The best shape of cluster for the pair-hopping model on the stub chain at n = 1

Spin-½ electrons move on an infinite one-dimensional lattice with sites A, B and C in each cell. Each cell's bonds, with the far end's cell offset in brackets, are of two types:
  α (backbone): A–B, B–A(1), with t = 1, W = −1
  β (stubs): A–C, with t = 1.5, W = −2.25
Coordination numbers are 3 for A, 2 for B, and 1 for C.

  H = Σ_bonds [−t T_ij − W P_ij],

with T_ij = Σ_σ (c†_iσ c_jσ + h.c.) and P_ij = c†_i↑ c†_i↓ c_j↓ c_j↑ + h.c. There is n = 1 electron per site, and e is the ground-state energy per site.

Which of these clusters of seven sites gives the highest lower bound on e? Sites are named by position, so B1 is site B of cell 1.
  (a) A0 B0 C0 A1 B1 A2 B2
  (b) A0 B0 A1 B1 A2 B2 C2
  (c) A0 B0 A1 B1 C1 A2 B2
  (d) A0 B0 C0 A1 B1 A2 C2
  (e) A0 B0 C0 A1 B1 C1 A2
  (f) B0 A1 B1 C1 A2 B2 C2

Bounds are rounded outwards (lower ones down, upper ones up). Gaps come from the printed numbers.

Averaging a ground state over the lattice's symmetries keeps its energy and gives equivalent terms equal means. So if a cluster operator h has the same total coefficient, for each type of term, as one cell of H, then 3e = ⟨h⟩, which is at least the lowest level λ of h over all sectors of particle number and Sᶻ. Particle–hole symmetry makes a chemical potential unnecessary. A cluster's means refer to the lowest state of h, or to a mixture if there are several. A cell has two α bonds and one β bond, so with the sites numbered as listed, equal weights are:
cluster | bonds | shape | weight of a bond (α, β) | of a site (A, B, C)
(a) | α 12 24 45 56 67, β 13 | path | 2/5, 1 | 1/3, 1/3, 1
(b) | α 12 23 34 45 56, β 57 | tree | 2/5, 1 | 1/3, 1/3, 1
(c) | α 12 23 34 46 67, β 35 | tree | 2/5, 1 | 1/3, 1/3, 1
(d) | α 12 24 45 56, β 13 67 | path | 1/2, 1/2 | 1/3, 1/2, 1/2
(e) | α 12 24 45 57, β 13 46 | tree | 1/2, 1/2 | 1/3, 1/2, 1/2
(f) | α 12 23 35 56, β 24 57 | tree | 1/2, 1/2 | 1/2, 1/3, 1/2

Upper bounds come from trial states. Uncorrelated sites, filled at random, have energy 0. A Hartree–Fock state with no appreciable local spins and about equal densities on equivalent sites gives e ≤ −1.0885. Matrix-product states of bond dimension 16 and 40 give e ≤ −1.2004 and −1.2011. A gap is the distance from a lower bound to −1.2011, relative to the energy 1.2011 gained over the uncorrelated sites.

N lists the particle numbers in one optimal mixture, with uncertified probabilities.
cluster | equal weights | optimized weights | gap | N | seconds
(a) | −1.4247 | −1.3695 | 14% | 6 (0.50), 8 (0.50) | 2
(b) | −1.3494 | −1.2548 | 4.5% | 6 (0.01), 8 (0.99) | 3
(c) | −1.3706 | −1.2464 | 3.8% | 6 (0.485), 7 (0.041), 8 (0.474) | 3
(d) | −1.3728 | −1.3676 | 14% | 6 (0.50), 8 (0.50) | 0.8
(e) | −1.3329 | −1.2425 | 3.4% | 6 (0.56), 8 (0.44) | 2
(f) | −1.2472 | −1.2373 | 3.0% | 6 (0.50), 8 (0.50) | 0.8

Cluster (f) is best either way. Reweighting helps (c) most, by 0.1242.

The weights of (a) round to
  h = −1.16 T_12 − 0.51 T_24 − 0.23 T_45 − 0.08 T_56 − 0.02 T_67 − 1.5 T_13 + 1.14 P_12 + 0.54 P_24 + 0.23 P_45 + 0.08 P_56 + 0.01 P_67 + 2.25 P_13.
With 0, 1, 2, … electrons the lowest levels are about 0.00, −1.92, −3.37, −3.74, −4.03, −4.074, −4.109, −4.104, −4.109, −4.074, −4.03, −3.74, −3.37, −1.92, 0.00. The proved minimum gives e ≥ −4.1090/3 ≥ −1.3697. A separate certificate, not shown, has less rounded coefficients, and its own minimum over all particle numbers gives −1.3695.

The weights of (e) round to
  h = −0.2 T_12 − 0.89 T_24 − 0.82 T_45 − 0.09 T_57 − 0.1 T_13 − 1.4 T_46 + 0.22 P_12 + 0.9 P_24 + 0.79 P_45 + 0.09 P_57 + 0.15 P_13 + 2.1 P_46.
The levels are about 0.00, −1.85, −3.35, −3.52, −3.65, −3.704, −3.728, −3.725, −3.728, −3.704, −3.65, −3.52, −3.35, −1.85, 0.00. The proved minimum gives e ≥ −3.7277/3 ≥ −1.2426. A separate certificate with less rounded coefficients gives −1.2425.

For (f), h is the sum over rows of the coefficient times the average of the operators.
operators | equal share | mean at equal shares (uncertified) | optimized coefficient, rounded
T_ij on α bonds, total −2:
  T_12, T_56 | 1/2 | 1.11 | −0.71
  T_23, T_35 | 1/2 | 0.87 | −1.29
P_ij on α bonds, total 2:
  P_12, P_56 | 1/2 | 0.01 | 0.59
  P_23, P_35 | 1/2 | −0.02 | 1.41
The terms that leave no choice add −1.5(T_24 + T_57)/2 + 2.25(P_24 + P_57)/2.
The levels are about 0.00, −1.23, −2.30, −3.02, −3.696, −3.662, −3.712, −3.66, −3.712, −3.662, −3.696, −3.02, −2.30, −1.23, 0.00. The proved minimum gives e ≥ −3.7118/3 ≥ −1.2373. Equal weights let ⟨T_12⟩ exceed ⟨T_23⟩ by 0.24, and the optimum brings both to about 0.98.

The gap 0.0362 of (f) splits among the terms of H by the difference of their uncertified means:
term | coefficient per site | mean in the bound | in the best trial state | part of the gap
T_ij on α bonds | −2/3 | 0.9766 | 0.9279 | 0.032
T_ij on β bonds | −0.5 | 1.0012 | 1.1061 | −0.052
P_ij on α bonds | 2/3 | −0.0016 | 0.0117 | 0.009
P_ij on β bonds | 0.75 | −0.1128 | −0.0498 | 0.047

Two shapes can share H, each adding its own λ. Pairing (f) with (a), (b), (c), (d) or (e) gains nothing at this precision.

Result: −1.2373 ≤ e ≤ −1.2011, a gap of 3.0%. The lower bound comes from cluster (f), as worked above. The best mean-field energy found, −1.0885, is too high by 0.1126 to 0.1488.

With W tripled, the optimized bounds become (a) −3.0270, (b) −2.9008, (c) −2.8970, (d) −3.0176, (e) −2.8827 and (f) −2.8499, so the lead is unchanged.